Extended Bose–Hubbard model on the square lattice at fixed chemical potential: moment bootstrap

Each site of the infinite square lattice holds any number of bosons, n = b†b. A site has 4 neighbours.
H = −Σ_⟨ij⟩ (b_i†b_j + h.c.) + 2 Σ_⟨ij⟩ n_i n_j + 10 Σ n_i(n_i − 1) − 16 Σ n_i.
Bound e, the lowest energy per site over all particle numbers.

Bounds and proved ranges are rounded outwards (lower ends down, upper ends up). Gaps come from the rounded bounds.

For a first lower bound, dropping (b_i − b_j)†(b_i − b_j) ≥ 0 and n_i n_j ≥ 0 from every bond leaves 10n(n − 1) − 20n on each site. For n = 0, 1, 2, … this convex function starts 0, −20, −20, 0, so e ≥ −20.

Trial states give the upper bounds −12.067 from a mean-field product with ⟨n⟩ = 1.00 and |⟨b⟩| = 0.47; −12.242 from a product of clusters of 4 sites. A pair gas starts from n = 1 everywhere, with energy −12. Exciting a bond to the normalized first-order correction to its two sites costs Δ = 18, with matrix element τ = 2. Let ψ be the square root of a distribution that excites disjoint bonds with weight y² each, y = 0.1. As ψ ≥ 0 and no off-diagonal element of H is positive, other hops can be dropped, and a bond that is excited with probability w adds at most w(Δ − 2τ/y). The monomer–dimer recursion gives w ≥ 0.009353. With 2 bonds per site that adds at most −0.411, so e ≤ −12.411.

The bootstrap works with the moments of a large periodic lattice's ground state, which stays a ground state when averaged over the space group, complex conjugation and the global phase. Let 1 be a neighbour of site 0, and average over the choices. Then
e = −16⟨n⟩ + 10⟨b†²b²⟩ − 4⟨b₀†b₁⟩ + 4⟨n₀n₁⟩.
Minimizing this under constraints that the ground state obeys gives a lower bound. For any operators O, the matrix ⟨O†O′⟩ is positive (positivity), and ⟨[H, O]⟩ = 0 (stationarity). As no O can lower the energy, the matrix G(O, O′) = ½⟨O†[H, O′] + O′†[H, O]⟩ is positive too (stability). For example,
G(b, b) = 16⟨n⟩ − 20⟨b†²b²⟩ + 4⟨b₀†b₁⟩ − 8⟨n₀n₁⟩
G(b†, b†) = −16 + 32⟨n⟩ + 20⟨b†²b²⟩ − 4⟨b₀†b₁⟩ + 8⟨n₀n₁⟩
G(n, n) = 4⟨b₀†b₁⟩
G(b², b²) = 12⟨b†²b²⟩ − 40⟨b†³b³⟩ + 8⟨b₀†²b₀b₁⟩ − 16⟨b₀†²b₁†b₀²b₁⟩
G(b†b², b†b²) = −4⟨b†²b²⟩ − 44⟨b†³b³⟩ − 20⟨b†⁴b⁴⟩ + 8⟨b₀†²b₀b₁⟩ − 8⟨b₀†²b₁†b₀²b₁⟩ + 4⟨b₀†³b₀²b₁⟩ − 8⟨b₀†³b₁†b₀³b₁⟩
G(b†², b†²) = −24 + 224⟨n⟩ + 228⟨b†²b²⟩ + 40⟨b†³b³⟩ − 16⟨b₀†b₁⟩ + 64⟨n₀n₁⟩ − 8⟨b₀†²b₀b₁⟩ + 16⟨b₀†²b₁†b₀²b₁⟩
G(b, b†b²) = −4⟨b†²b²⟩ − 20⟨b†³b³⟩ + 4⟨b₀†²b₀b₁⟩ − 8⟨b₀†²b₁†b₀²b₁⟩

The first rung is positivity for the operators 1, b₀², b₀³, and b, b† and n on site 0 and its 4 neighbours. Later rungs add stationarity and stability, which grow with the moments in use, and these groups of operators with their adjoints (not counting any that the first rung has):
hops (8 operators): b_i†b_j, n_j on bonds at site 0
far (40 operators): b within three steps
two-step (28 operators): b_i†b_k for two-step paths that contain site 0
cubics (42 operators): b_i, n_i b_i, n_i b_j, b_i†b_j² on the hops' bonds
pairs (17 operators): b_i², b_i b_j there
quartics (25 operators): b_i†²b_i², b_i†²b_i b_j, n_i n_j there
integers: ⟨O†(n₀ − m)(n₀ − m − 1)O′⟩ is positive, for m = 0…3 and O of degree 2 or less
Each dual certificate is checked in interval arithmetic. Its residual is controlled by a priori bounds ⟨b†ᵏbᵏ⟩ ≤ 2.0, 2.0, 1.2, 0.50, … for k = 1, 2, …, which follow from G(bᵏ, bᵏ) ≥ 0.

Each row keeps the earlier constraints. Where there was a choice, the first column shows the gap that each candidate would leave, and the best was taken. Gaps to −12.411 are relative to the size of the best trial state's retained hopping energy, which is 0.748.
gap if added | added | moments | largest matrix | e ≥ | gap | seconds (other candidates excluded)
– | first rung | 9 | 6 | −16.072 | 489% | 0.02
– | stationarity and stability | 21 | 6 | −16.072 | 489% | 0.02
hops 96%, far 489%, two-step 283%, cubics 146%, pairs 489%, quartics 480%, integers 434% | hops | 66 | 14 | −13.131 | 96% | 0.04
far 96%, two-step 68%, cubics 72%, pairs 90%, quartics 60%, integers 96% | quartics | 154 | 39 | −12.859 | 60% | 0.09
far 60%, two-step 47%, cubics 54%, pairs 59%, integers 57% | two-step | 204 | 67 | −12.766 | 47% | 0.1
far 47%, cubics 39%, pairs 44%, integers 42% | cubics | 445 | 67 | −12.701 | 39% | 0.5
far 28%, pairs 38%, integers 38% | far | 868 | 67 | −12.619 | 28% | 2
pairs 27%, integers 25% | integers | 878 | 67 | −12.600 | 25% | 3
– | pairs | 878 | 67 | −12.599 | 25% | 3
The last rung has 59 stationarity equations. Its gap is 76% without stability, 40% without cubics, 40% without hops, 38% without far, 35% without quartics, 32% without two-step, 27% without integers, 26% without stationarity and still 25% without pairs.

Some optimal moments of the first and last rungs follow. They are uncertified, and quantities at an optimum use their unrounded values. Extremizing a moment on the last rung, with the energy held below the best trial state's, proves a range for it. A dash marks a first-rung moment that isn't in e.
moment | first rung | last rung | proved range
⟨n⟩ | 1.07 | 1.00 | 0.93 to 1.08
⟨b†²b²⟩ | 0.08 | 0.11 | 0.03 to 0.25
⟨b₀†b₁⟩ | 1.07 | 0.39 | 0.17 to 0.58
⟨n₀n₁⟩ | 1.15 | 0.98 | 0.82 to 1.12
⟨b†³b³⟩ | – | 0.0028 | −0.0001 to 0.0095
At the last optimum, G(b, b†b²)² ≤ G(b, b) G(b†b², b†b²) reads 0.272² ≤ 7.57 × 0.561. The bounds leave open whether the density is exactly 1. In all, −12.599 ≤ e ≤ −12.411. Fitted to the last rung's moments, the operator A ≈ b₀ + 5.28n₀b₀ − 0.92 Σ_j b_j + 0.19n₀ Σ_j b_j − 0.28 Σ_j n_j b_j has ⟨A†A⟩ = 0.071 before rounding, against 1.0 for its first term alone, so its square is a nearly tight constraint.

With stationarity, stability, hops, quartics and two-step added, at other chemical potentials:
coefficient of Σ n | e ≥ | trial state's e | ⟨n⟩
−6 | −4.15 | −3.56 | 0.43 to 0.87
−11 | −8.11 | −7.44 | 0.65 to 1.03
−21 | −17.99 | −17.44 | 0.94 to 1.31
−26 | −24.15 | −23.46 | 1.11 to 1.53